Barta bounds for the 3dδ level of LiHe⁴⁺ at R = 1.2

An electron in ℝ³ has H = −½Δ − 3/r_A − 2/r_B in atomic units, with A and B fixed 1.2 apart. With ξ = (r_A+r_B)/1.2 and η = (r_B−r_A)/1.2, 3dδ is ρ²e^(2iφ)f(ξ)g(η), in cylindrical ρ and φ, where f has no node and g has no node. We enclose its energy E without any integral.

Bounds are rounded outwards (lower ones down, upper ones up). Gaps come from the printed bounds.

The atomic ψ = ρ²e^(2iφ)exp(−r_A) has Hψ/ψ = −1/2 − 2/r_B, which has no floor. With both cusps, ρ²e^(2iφ)exp(−r_A − (2/3)r_B) has Hψ/ψ = −13/18 − (2/3)cos θ, where AB subtends θ at the electron, so −25/18 ≤ E ≤ −1/18.

For E = −(25/18)p², 2r_Ar_B(H−E) acts on fg as the sum of
X = −(ξ²−1)∂² − 6ξ∂ + p²(ξ²−1) − 6ξ and Y = −(1−η²)∂² + 6η∂ + p²(1−η²) − 1.2η.
X's lowest eigenvalue α and Y's lowest β grow with p and cancel at 3dδ, so α + β ≥ 0 at some p proves E ≥ −(25/18)p². By Barta's inequality they lie within the ranges of Xf/f and Yg/g for positive trial functions.

From below, take p = 0.963, t = (ξ−1)/(ξ+1) in [0,1), and f = (ξ+1)^(0.12) e^(−0.963ξ)h(t). Then Xf/f has the term (1.926×3.12 − 6)ξ ≥ 0.00912, and the rest is −0.5911 − 0.2544t − [t(1−t)²h″ + (3 − 5.612t − 1.24t²)h′]/h. Put h = exp(∫v dt) with v = 0.04. That makes the rest
−0.7111 − 0.0315t + 0.0528t² − 0.0016t³,
whose turning and end values are −0.7111 at t = 0, −0.7159 at 0.30 and −0.6914 at 1. Adding the ξ term's 0.00912, α ≥ −0.707.
Put g = exp(∫v dη) with v = 0.21 + 0.13η. Then Yg/g = 0.9274 − 1.2η − 0.9274η² − (1−η²)(0.1741 + 0.0546η + 0.0169η²) + 6η(0.21 + 0.13η)
= 0.7533 + 0.0054η + 0.0098η² + 0.0546η³ + 0.0169η⁴,
which runs from 0.7200 at η = −1 to 0.8400 at 1. So β ≥ 0.720, α + β ≥ 0.013, and E ≥ −(25/18)(0.963)² ≥ −1.2881. Here and below, coefficients are shown rounded, but each step and value uses the exact ones.

From above, take p = 0.955, and f = (ξ+1)^(0.14) e^(−0.955ξ)h(t). Then Xf/f has the term (1.91×3.14 − 6)ξ ≤ −0.0026, and the rest is −0.6874 − 0.2996t − [t(1−t)²h″ + (3 − 5.54t − 1.28t²)h′]/h. Put h = exp(∫v dt) with v = 0.04. That makes the rest
−0.8074 − 0.0796t + 0.0544t² − 0.0016t³,
whose turning and end values are −0.8074 at t = 0, −0.8372 at 0.76 and −0.8342 at 1. Adding the ξ term's −0.0026, α ≤ −0.810.
Put g = exp(∫v dη) with v = 0.21 + 0.12η. Then Yg/g = 0.9120 − 1.2η − 0.9120η² − (1−η²)(0.1641 + 0.0504η + 0.0144η²) + 6η(0.21 + 0.12η)
= 0.7479 + 0.0096η − 0.0423η² + 0.0504η³ + 0.0144η⁴,
whose turning and end values are 0.6600 at η = −1, 0.7486 at 0.17, 0.7485 at 0.32 and 0.7800 at 1. So β ≤ 0.780, α + β ≤ −0.03, and E ≤ −(25/18)(0.955)² ≤ −1.266.

At p = 0.963, α's floor −0.707 becomes −0.84 without the coefficient 0.04. At p = 0.963, β's floor 0.720 becomes −0.42 without the coefficient 0.21 and −0.06 without the coefficient 0.13. Without (ξ+1)^(0.12), Xf/f would fall like −0.222ξ and give no bound.

Tuning p and the polynomials in the two exponents, of the listed degrees in t and η, gives these bounds on E. It starts from a fit to the finite-difference results below. The slack is how far the floors lie under α and β at the true p.
degrees | lower | upper | gap/(−E) | slack under α, β | time
0, 0 | −1.64 | −1.17 | 37% | 0.1, 2 | 2 ms
0, 1 | −1.39 | −1.24 | 12% | 0.1, 0.8 | 20 ms
1, 2 | −1.2797 | −1.2764 | 0.26% | 0.0009, 0.006 | 50 ms
1, 3 | −1.2790 | −1.2771 | 0.15% | 0.0009, 0.0004 | 50 ms
2, 4 | −1.278849 | −1.278828 | 0.0016% | 3×10⁻⁵, 5×10⁻⁵ | 60 ms
3, 6 | −1.27883807 | −1.27883784 | 1.8×10⁻⁵% | <10⁻⁶, <10⁻⁶ | 70 ms

Finite differences, uncertified, give E ≈ −1.27884 and α = −β ≈ −0.7514. At degree 2, the best Yg/g touches its floor at −1.00 (weight 0.12) and 0.21 (weight 0.88), the weights being the Lagrange multipliers of the search for the highest floor. As a distribution these have ⟨η⟩ = 0.06 and ⟨η²⟩ = 0.16, against the true 0.06 and 0.15.